Two qubits with XY exchange, and one mode with anisotropic coupling

With Pauli matrices X, Y, Z and an untruncated oscillator a, in units of a's quantum,
H = 0.5Z₁ + Z₂ − 0.5(X₁X₂ + Y₁Y₂) + a†a + [(0.6X₁ − 0.3iY₁)a† + h.c.].
Bound the ground energy E from below, by sums of squares and by constraints on the ground state's moments.

Bounds are rounded outwards (lower ones down, upper ones up). Gaps and percentages come from the printed numbers, unless stated otherwise.

H is real and commutes with Z₁Z₂(−1)^(a†a). A Ritz state with up to 8 quanta gives E ≤ −1.69404092, which is S ≈ 0.194 below the uncoupled level at −1.500. Dropping the square A†A with A = 0.6X₁ − 0.3iY₁ + a leaves −0.45 + 0.14Z₁ + Z₂ − 0.5(X₁X₂ + Y₁Y₂), so E ≥ −1.7690, a gap of 0.39 S.

Any other squares A†A may be dropped too, if what remains acts on the qubits alone. Letting A combine a, a† and qubit operators of the same symmetry gives −1.7179, closing 68% of that gap. Further terms in A, the best pair first, with the runners-up in brackets:
Z₁Z₂a and Z₁Z₂a†: −1.6953, 98% closed (in their place, the pair with Z₁a would reach about −1.6955 and that with Z₂a −1.6958).
Z₁a and Z₁a†: −1.69486, 99% closed (in their place, the pair with Z₂a would reach about −1.69486 and that with X₁X₂a −1.69518).
iY₁X₂a and iY₁X₂a†: −1.69456, 99% closed (in their place, the pair with Y₁Y₂a would reach about −1.69456 and that with Z₂a −1.69465).

Pruned and rounded, such a certificate is H = R + Σ Qᵢⱼvᵢ†vⱼ, with Q positive semidefinite and given by its lower triangle:
v = (X₁, iY₁, X₁Z₂, iY₁Z₂, Z₁X₂, a, Z₁a, Z₁a†, Z₁Z₂a, Z₁Z₂a†),
Q = [0.172; −0.159, 0.357; 0.166, −0.037, 0.255; −0.146, 0.119, −0.208, 0.247; −0.039, −0.101, −0.106, 0.023, 0.106; 0.005, −0.004, 0.002, −0.002, 0, 0.008; −0.163, 0.366, −0.009, 0.059, −0.088, 0, 0.435; −0.04, −0.077, −0.096, 0.026, 0.088, 0, −0.073, 0.077; −0.124, −0.011, −0.268, 0.279, 0.086, 0, −0.075, 0.073, 0.406; −0.039, −0.076, −0.095, 0.027, 0.086, 0, −0.073, 0.075, 0.073, 0.074].
Expanding reproduces H's terms with oscillators, here up to adjoints:
X₁a: 0.005 + 0.366 − 0.077 + 0.279 + 0.027 = 0.6
iY₁a: 0.163 − 0.04 + 0.004 + 0.268 − 0.095 = 0.3
a†a: 0.008 + 0.435 + 0.077 + 0.406 + 0.074 = 1
X₂a: −0.088 + 0.088 = 0
iY₂a: −0.086 + 0.086 = 0
X₁Z₂a: −0.011 − 0.076 + 0.002 + 0.059 + 0.026 = 0
iY₁Z₂a: 0.124 − 0.039 + 0.009 − 0.096 + 0.002 = 0
a²: −0.073 + 0.073 = 0
Z₂a²: −0.073 + 0.073 = 0
Z₂a†a: −2·0.075 + 2·0.075 = 0
What remains is R = −1.288 − 0.234Z₁ + 0.28Z₂ − 0.298X₁X₂ − 0.288Y₁Y₂ − 0.366Z₁Z₂, whose lowest eigenvalue gives E ≥ −1.702. This short version closes 89% of the first gap.

Allowing every A that is linear in the oscillator is the same as minimizing ⟨H⟩ over moments of degree 2 with all ⟨A†A⟩ ≥ 0, and gives −1.69448. An eigenstate also has ⟨[H, O]⟩ = 0, which that optimum violates. Of the most violated cases, these four gain most, with shares from unrounded bounds:
[H, X₂a] = −0.6X₁X₂ + 0.3iY₁X₂ − X₂a + 2iY₂a + iY₁Z₂a has the mean 0.047. Imposed alone, it closes 69% of what is left.
[H, iY₂a] = −0.6iX₁Y₂ − 0.3Y₁Y₂ + 2X₂a − iY₂a + X₁Z₂a has the mean −0.048. Imposed alone, it closes 59% of what is left.
[H, Z₁X₂a] = 0.3X₁X₂ − 0.6iY₁X₂ + iY₁a − Z₁X₂a + 2iZ₁Y₂a − 0.6(X₁X₂a² − X₁X₂a†a) − 1.2i(Y₁X₂a² + Y₁X₂a†a) has the mean −0.048. Imposed alone, it closes 54% of what is left.
[H, Z₂a²] = −1.2X₁Z₂a + 0.6iY₁Z₂a − 2Z₂a² + i(X₁Y₂a² − Y₁X₂a²) has the mean −0.054. Imposed alone, it closes 50% of what is left.
A ground state has ⟨O†[H, O]⟩ ≥ 0 as well, since O cannot lower its energy. One case limits the fourth moment:
O = a²: ⟨1.2X₁a†²a − 0.6iY₁a†²a + 2a†²a²⟩ ≤ 0.

In the table O runs over the products whose commutator fits the degree, and ⟨Oᵢ†[H, Oⱼ]⟩ is a positive matrix. A row keeps the bound from a subset of its constraints if that came out higher.
constraints | moments | lower bound | gap/S | time
degree 2: squares | 27 | −1.69448 | 0.0023 | 10 ms
and [H, O] | 27 | −1.6940463 | 2.8e-5 | 10 ms
and O†[H, O] | 27 | −1.69404095 | 1.5e-7 | 30 ms
degree 4: squares alone | 65 | −1.69448 | 0.0023 | 30 ms
and O†[H, O] for O = a² | 65 | −1.6940443 | 1.7e-5 | 20 ms
and [H, O] | 65 | −1.69404095 | 1.5e-7 | 30 ms
and O†[H, O] | 65 | −1.69404095* | 1.5e-7 | 90 ms
*Proved, but the solver was too inaccurate to tell whether these constraints give more.
Squares of degree 4 alone gain nothing, as their quartic terms cannot cancel. The solver's residuals are bounded with the ground state's ‖aᵏψ‖ ≤ 0.9ᵏ, which follows from taking those powers for O. Maximizing ⟨H⟩ under the last row's constraints gives E ≤ −1.694023 with no trial state.

With ⟨H⟩ held below the Ritz bound, the sixth row encloses these moments of the equal mixture of ground states:
moment | first row's optimum (uncertified) | proved
⟨Z₁⟩ | 0.087 | [0.0760, 0.0762]
⟨Z₂⟩ | −0.770 | [−0.7707, −0.7706]
⟨X₁X₂⟩ | 0.544 | [0.5357, 0.5358]
⟨Y₁Y₂⟩ | 0.448 | [0.4499, 0.4500]
⟨X₁a⟩ | −0.558 | [−0.5522, −0.5520]
⟨iY₁a⟩ | −0.332 | [−0.3261, −0.3260]
⟨a²⟩ | 0.235 | [0.2334, 0.2335]
⟨a†a⟩ | 0.397 | [0.3895, 0.3896]